The curvature of the energy in N for the Bose–Hubbard model on a star with four arms

The bonds ⟨ij⟩ are 1–2, 1–3, 1–4, 1–5. N bosons have H = −Σ t(bᵢ†bⱼ + bⱼ†bᵢ) + Σ U nᵢ(nᵢ − 1)/2. With E(N) the lowest eigenvalue, is G = E(N + 1) + E(N − 1) − 2E(N) positive?
  (a) N = 2; t = 1; U = 20
  (b) N = 2; t = 1; U = 1

Bounds are rounded outwards (lower ones down, upper ones up). Percentages come from the rounded numbers as printed.

(a) Take N = 1. Use the symmetric wavefunction ψ of the N positions, labelled by the sites' occupations. A hop from a site with n bosons then carries a factor n. No off-diagonal element is positive, so by Perron–Frobenius some ground state is nonnegative and has every symmetry. Up to the site permutations (2 3 4 5) and (2 3), the amplitudes (with their weights) are ψ₁ on 10000 (1), ψ₂ on 01000 (4). The weight w counts the configurations that share an amplitude, times N!/Π nᵢ!. H is symmetric for the squared norm Σ wψ², and ⟨H⟩ = Σ wψ(Hψ)/Σ wψ². On the amplitudes, H acts as
  (Hψ)₁ = −4ψ₂
  (Hψ)₂ = −ψ₁
For any positive ψ, the lowest level is a weighted average of the entry-by-entry ratios Hψ/ψ, as the overlap of ψ with that nonnegative ground state shows. So the least ratio is a lower bound (Barta), while ⟨H⟩ is an upper bound. ψ = (2, 1) gives Hψ = (−4, −2), and the ratios are all equal, so E(1) = −2.

Take N = 2. The amplitudes (with their weights) are ψ₁ on 20000 (1), ψ₂ on 11000 (8), ψ₃ on 02000 (4), ψ₄ on 01100 (12). Now
  (Hψ)₁ = 20ψ₁ − 8ψ₂
  (Hψ)₂ = −ψ₁ − ψ₃ − 3ψ₄
  (Hψ)₃ = −2ψ₂ + 20ψ₃
  (Hψ)₄ = −2ψ₂
ψ = (14, 39, 4, 29) gives Hψ = (−32, −105, 2, −78), with ratios of about −2.29, −2.69, 0.5, −2.69. The least gives E(2) ≥ −35/13 ≥ −2.6924, and ⟨H⟩ = (−448 − 32760 + 32 − 27144)/(196 + 12168 + 64 + 10092) = −1508/563 ≤ −2.6785.

Take N = 3. The amplitudes (with their weights) are ψ₁ on 30000 (1), ψ₂ on 21000 (12), ψ₃ on 12000 (12), ψ₄ on 11100 (36), ψ₅ on 03000 (4), ψ₆ on 02100 (36), ψ₇ on 01110 (24). Now
  (Hψ)₁ = 60ψ₁ − 12ψ₂
  (Hψ)₂ = −ψ₁ + 20ψ₂ − 2ψ₃ − 6ψ₄
  (Hψ)₃ = −2ψ₂ + 20ψ₃ − ψ₅ − 3ψ₆
  (Hψ)₄ = −2ψ₂ − 2ψ₆ − 2ψ₇
  (Hψ)₅ = −3ψ₃ + 60ψ₅
  (Hψ)₆ = −ψ₃ − 2ψ₄ + 20ψ₆
  (Hψ)₇ = −3ψ₄
ψ = (2, 9, 2, 33, 1, 3, 35) gives Hψ = (12, −24, 12, −94, 54, −8, −99), with ratios of about 6, −2.67, 6, −2.85, 54, −2.67, −2.83. The least gives E(3) ≥ −94/33 ≥ −2.8485, and ⟨H⟩ = (24 − 2592 + 288 − 111672 + 216 − 864 − 83160)/(4 + 972 + 48 + 39204 + 4 + 324 + 29400) ≤ −2.8269.

Hence G ≥ −2.8485 − 2 − 2·(−2.6785) = 0.5085 and G ≤ −2.8269 − 2 − 2·(−2.6924) = 0.5579, a range of 9.4% of the uncertified numerical value 0.527. So G > 0, and at any chemical potential μ strictly between −0.6785 and −0.17, E − μN is lower at N = 2 than at 1 or 3.

(b) Take N = 1. Up to the site permutations (2 3 4 5) and (2 3), the amplitudes (with their weights) are ψ₁ on 10000 (1), ψ₂ on 01000 (4). Now
  (Hψ)₁ = −4ψ₂
  (Hψ)₂ = −ψ₁
ψ = (2, 1) gives Hψ = (−4, −2), and the ratios are all equal, so E(1) = −2.

Take N = 2. The amplitudes (with their weights) are ψ₁ on 20000 (1), ψ₂ on 11000 (8), ψ₃ on 02000 (4), ψ₄ on 01100 (12). Now
  (Hψ)₁ = ψ₁ − 8ψ₂
  (Hψ)₂ = −ψ₁ − ψ₃ − 3ψ₄
  (Hψ)₃ = −2ψ₂ + ψ₃
  (Hψ)₄ = −2ψ₂
ψ = (22, 13, 6, 7) gives Hψ = (−82, −49, −20, −26), with ratios of about −3.73, −3.77, −3.33, −3.71. The least gives E(2) ≥ −49/13 ≥ −3.7693, and ⟨H⟩ = (−1804 − 5096 − 480 − 2184)/(484 + 1352 + 144 + 588) = −797/214 ≤ −3.7242.

Take N = 3. The amplitudes (with their weights) are ψ₁ on 30000 (1), ψ₂ on 21000 (12), ψ₃ on 12000 (12), ψ₄ on 11100 (36), ψ₅ on 03000 (4), ψ₆ on 02100 (36), ψ₇ on 01110 (24). Now
  (Hψ)₁ = 3ψ₁ − 12ψ₂
  (Hψ)₂ = −ψ₁ + ψ₂ − 2ψ₃ − 6ψ₄
  (Hψ)₃ = −2ψ₂ + ψ₃ − ψ₅ − 3ψ₆
  (Hψ)₄ = −2ψ₂ − 2ψ₆ − 2ψ₇
  (Hψ)₅ = −3ψ₃ + 3ψ₅
  (Hψ)₆ = −ψ₃ − 2ψ₄ + ψ₆
  (Hψ)₇ = −3ψ₄
ψ = (32, 22, 11, 14, 4, 7, 8) gives Hψ = (−168, −116, −58, −74, −21, −32, −42), with ratios of about −5.25, −5.27, −5.27, −5.29, −5.25, −4.57, −5.25. The least gives E(3) ≥ −37/7 ≥ −5.2858, and ⟨H⟩ = (−5376 − 30624 − 7656 − 37296 − 336 − 8064 − 8064)/(1024 + 5808 + 1452 + 7056 + 64 + 1764 + 1536) ≤ −5.2082.

Hence G ≥ −5.2858 − 2 − 2·(−3.7242) = 0.1626 and G ≤ −5.2082 − 2 − 2·(−3.7693) = 0.3304, a range of 71% of the numerical value 0.237. So G > 0, and at any chemical potential μ strictly between −1.7242 and −1.5616, E − μN is lower at N = 2 than at 1 or 3.